Error bounds on the double occupancy of C3 in CH₂CHCHCHCHO

C₅H₆O is the planar all-trans zigzag CH₂–CH–CH–CH–CH–O, numbered 1 to 6 in that order. Its chain bonds lie in the yz plane at ±30° to +y, with the even atoms towards +z, and all its angles are 120°. It has C1–C2 = 1.35, C2–C3 = 1.46, C3–C4 = 1.36, C4–C5 = 1.47, C5–O6 = 1.22 and C–H = 1.09 Å. Ĥ is the Coulomb Hamiltonian of 6 π electrons (38 more are frozen) in 6 orbitals: π₁² π₂² π₃² of Hartree–Fock (RHF) in cc-pVDZ, and the 3 virtual π combinations closest to the STO-3G space. Its rounded integrals define a finite-basis problem, not the continuum one. Energies are in mEh, with totals counted from E(RHF) = −267.669 Eh. The Fock levels are π₁ −531 (46% on O6), π₂ −453 (32% on C2), π₃ −336, π₄ 145 (26% on C3), π₅ 286 (30% on C5) and π₆ 386. Percentages are uncertified weights of orbitals on atoms and, below, of vectors in excitations i → a of the RHF determinant (only the largest are listed).

ψ is the lowest of 175 ¹A′ states (in Cs), and A is the double occupancy of C3, n↑n↓ in its atomic π orbital. Operators are projected on these states. Atomic orbitals are the valence STO-3G functions, projected on the active orbitals and Löwdin-orthogonalized. Enclose ⟨A⟩ in ψ from the means E, a and standard deviations σ, Δ of Ĥ, A in trial states φ: the normalized Møller–Plesset wavefunctions through a given order. A sharp floor under the second level may be used. Bounds are rounded outwards. Widths are taken from the printed bounds; other table entries, intermediate steps and diagnostics use unrounded values.

As an exception, ratios quoted in the text come from the printed numbers. Bounds on sin θ are rounded up, and the worst-case cos θ down.

On the ¹A′ states, verified factorizations give A₋ = 0 ≤ A ≤ A₊ = 1. The determinant's Δ² = 0.404² is 18% π₂ → π₆, 17% π₂ → π₄ and 9.8% π₃ → π₆, and its σ² = 245² is 7.6% π₁² → π₄ π₅, 7.1% π₂ π₃ → π₄ π₆ and 7.1% π₂ π₃ → π₄ π₅. The second ¹A′ level (21% π₃² → π₄²), rounded down, is β = 234. A verified Cholesky factorization of Ĥ − β plus a rank-one term proves that only ψ lies below it (this step needs the whole matrix, and is not timed below).

Write ψ = φ cos θ + χ sin θ, with χ ⊥ φ. Any admixture of levels above β adds to the spread of φ's energy, so (Temple, Eckart) tan θ ≤ σ/(β − E), which for order 1 is 111.8/(234 + 61.0): at worst, sin θ = 0.3544 and cos θ = 0.9350. If B ⪰ 0 has mean b in φ, Cauchy–Schwarz gives ⟨B⟩ ≥ ⟨ψ|B|φ⟩²/b ≥ (b cos θ − Δ sin θ)²/b for a positive bracket (Weinhold). Here a = 0.165 and Δ = 0.3708. For B = A the bracket is 0.165×0.9350 − 0.3708×0.3544 = 0.023, which adds next to nothing to A₋. For B = 1 − A the bracket is 0.835×0.9350 − 0.3708×0.3544 = 0.649, so ⟨A⟩ ≤ 1 − 0.649²/0.835 ≈ 0.50.

The same steps for each trial state, with the milliseconds taken to find it, give:
φ | dimension | ms | E | σ | a | Δ | sin θ ≤ | lower | upper
RHF | 1 | <0.1 | 0.0 | 245 | 0.206 | 0.404 | 0.724 | A₋ | 0.92
order 1 | 55 | 0.3 | −61.0 | 112 | 0.165 | 0.371 | 0.355 | A₋ | 0.50
order 2 | 165 | 0.4 | −74.1 | 60.1 | 0.151 | 0.358 | 0.192 | 0.04 | 0.32
order 3 | 175 | 0.5 | −77.5 | 34.1 | 0.146 | 0.353 | 0.109 | 0.07 | 0.24
order 4 | 175 | 0.6 | −78.5 | 19.3 | 0.143 | 0.350 | 0.0618 | 0.102 | 0.190
order 6 | 175 | 0.7 | −78.9 | 5.79 | 0.142 | 0.349 | 0.0185 | 0.129 | 0.155
order 8 | 175 | 0.9 | −78.9 | 1.58 | 0.1412 | 0.348 | 0.00505 | 0.1377 | 0.1448

The RHF value, 0.20567, is first excluded by order 4, and order 8 proves that correlation in this space lowers ⟨A⟩ by 0.0608 to 0.0680. The width at order 8 is 11% of 0.0646, the distance from RHF's 0.2057 to the uncertified true 0.1411.

Diagonalization (uncertified) gives E₀ = −78.94 and ⟨A⟩ = 0.14110, and locates the slack. For some of the trial states, the table compares the bound on sin θ that an exact E₀ would allow with the true value, and then shows what the error χ is made of and how much it changes ⟨A⟩:
φ | E − E₀ | Eckart's √((E − E₀)/(β − E₀)) | true sin θ | χ | unsigned cosine of χ and (A − a)φ | linear term, sin 2θ ⟨χ, Aφ⟩ | ⟨A⟩ − a
order 1 | 18 | 0.24 | 0.17 | 72% doubles | 0.18 | −0.022 | −0.024
order 2 | 4.9 | 0.13 | 0.089 | 56% doubles | 0.15 | −0.0092 | −0.0099
order 3 | 1.4 | 0.067 | 0.046 | 48% doubles | 0.14 | −0.0044 | −0.0046
order 4 | 0.40 | 0.036 | 0.024 | 44% doubles | 0.13 | −0.0023 | −0.0023
order 6 | 0.033 | 0.011 | 0.0068 | 42% doubles | 0.12 | −0.00056 | −0.00057

At order 2, the bound on sin θ is 2.2 times the truth: it allows for an error only 313 above E₀, while the root-mean-square excitation is 677. For order 2, (A − a)φ is 55% singles and χ mainly doubles, and taking the two as parallel overstates the linear term 6.7-fold.

With order 8's sin θ ≤ 0.00505, the same quantity at some other places is bounded too:
place | range | RHF | a | Δ | lower | upper
C1 | [0, 1] | 0.2392 | 0.1553 | 0.362 | 0.1517 | 0.1591
C2 | [0, 1] | 0.2475 | 0.1654 | 0.371 | 0.1616 | 0.1692
C4 | [0, 1] | 0.2716 | 0.1802 | 0.384 | 0.1762 | 0.1841
C5 | [0, 1] | 0.1398 | 0.0897 | 0.286 | 0.0868 | 0.0927
O6 | [0, 1] | 0.442 | 0.3099 | 0.462 | 0.3052 | 0.3147

This proves the order C5 < C3 < C1 < C2 < C4 < O6.

Varying C4–C5, with new orbitals, order 8 gives:
C4–C5 | β − E | σ | sin θ ≤ | range | a | Δ | lower | upper
1.30 Å | 291 | 1.86 | 0.00639 | [0, 1] | 0.1289 | 0.335 | 0.1246 | 0.1333
1.47 Å | 313 | 1.58 | 0.00505 | [0, 1] | 0.1412 | 0.348 | 0.1377 | 0.1448
1.60 Å | 323 | 1.49 | 0.00462 | [0, 1] | 0.1474 | 0.355 | 0.1441 | 0.1508
1.80 Å | 330 | 1.45 | 0.00439 | [0, 1] | 0.1536 | 0.361 | 0.1504 | 0.1568